Stark shift of FSBr at 300 kV/cm

Treat FSBr as a rigid rotor with principal axes a, b and c, ignoring nuclear spin. Its calculated dipole (B3LYP/def2-TZVPPD) is 0.45 D along the a axis and 0.74 D along the b axis. With no angular momentum about the field, a state is a function of the field's direction n = (x, y, z) in the frame (a, b, c). In GHz, with its rounded rotational constants, a coupling of 0.5034 per D·kV/cm and L = −i n×∇ on the unit sphere,

H = 20.8 L_x² + 2.75 L_y² + 2.43 L_z² − 68x − 112y.

Bound its lowest eigenvalue E, and how well 300 kV/cm orients the dipole. All claims are about this model, not about experiment.

Bounds, including derived ones and any figure marked "at least", are rounded outwards (lower ones down, upper ones up), and the field term's minimum is rounded down. Gaps and percentages come from the printed bounds.

The field term alone gives E ≥ −131.027. To use the kinetic energy, take Barta's bound E ≥ min Hψ/ψ with ψ = exp(k·n). The linear part of this local energy is (5.18k_x − 68)x + (23.23k_y − 112)y, when k_z = 0, and the rest is −20.8(n×k)_x² − 2.75(n×k)_y² − 2.43(n×k)_z². Cancelling the linear part, with k ≈ (13.1, 4.82, 0), proves E ≥ −958, worse than before. The better choice k = (1.5, 1.55, 0) has

Hψ/ψ ≈ −60.23x − 75.994y − 5.838x² + 11.3xy − 5.468y² − 56.16z².

Add 56.16(x² + y² + z² − 1), which is zero, and complete the squares:

50.32(x + 0.1123y − 0.5984)² + 50.06(y − 0.6915)² + 0.0005z² − 98.119.

Done in exact fractions, this gives E ≥ −98.12.

From above, k = (2, 2.2, 0) has |⟨n⟩| = coth 2|k| − 1/(2|k|) = 0.83185, with |k| = 2.9732, and energy (0.83185/2.9732)(2.59·2² + 11.615·2.2² − 68·2 − 112·2.2). Hence E ≤ −88.3.

For a convergent ladder, keep the spherical harmonics up to J, and within the rest replace the field term by its minimum, about −131.027. That lowers H and leaves only shell J + 1 coupled; higher shells lie above 2.43(J + 2)(J + 3) − 131.027. At J = 0 the coupled levels solve E = −68²/[3(−125.8 − E)] − 112²/[3(−107.8 − E)], the rest of shell 1 lies at −107.5, and the bound is the least of all these.

J | lower | Ritz (upper) | gap/|E| | time
0 | −153 | 0 | 170% | 4 ms
1 | −136 | −67 | 77% | 6 ms
2 | −122 | −84 | 42% | 5 ms
3 | −105 | −88 | 19% | 6 ms
4 | −90.70 | −89.79 | 1.0% | 8 ms
5 | −89.988 | −89.935 | 0.059% | 8 ms
6 | −89.9562 | −89.9530 | 0.0036% | 9 ms
7 | −89.95458 | −89.95443 | 0.00017% | 20 ms
8 | −89.954515 | −89.954509 | 6.7×10⁻⁶% | 20 ms

So the exponentials miss E by 9.1% from below and 1.8% from above, and the ladder passes them at J = 4 and J = 4. Second-order perturbation theory, −(68²/5.18 + 112²/23.23)/3 = −478, is too low by at least 380. Harmonic libration about the field, with quanta 25.23 and 64.63, gives half their sum less 131.027, or −86.1, too high by at least 3.8. Taken alone, the dipole along a gives [−50.554, −50.553] and the dipole along b gives [−69.677, −69.676]; their sum is too low by at least 30.

E is concave in the field, and its slope against the relative field is −√(68² + 112²)⟨cos⟩, for the angle between dipole and field. At 297 and 303 kV/cm it is at least −88.8724 and −91.0379, against at most −89.9545 midway. So (−88.8724 + 89.9545)/0.01 ≤ √(68² + 112²)⟨cos⟩ ≤ (−89.9545 + 91.0379)/0.01, and for FSBr ⟨cos⟩ lies in [0.82586, 0.82686]. The last Ritz state has ⟨n⟩ = (0.543, 0.637, 0), uncertified, for a dipole along (0.519, 0.855, 0). The next eigenvalue of this H, 5.18 above E without a field, lies in [−65.90508, −65.90493] by the last row's matrices, which is 24.0494 to 24.0496 above it.

Gaps and ratios use the printed bounds unless stated. Intermediate decimals and uncertified values are each rounded from full precision. The comparisons with E use the table's best bounds, which are tighter than the worked exponentials'.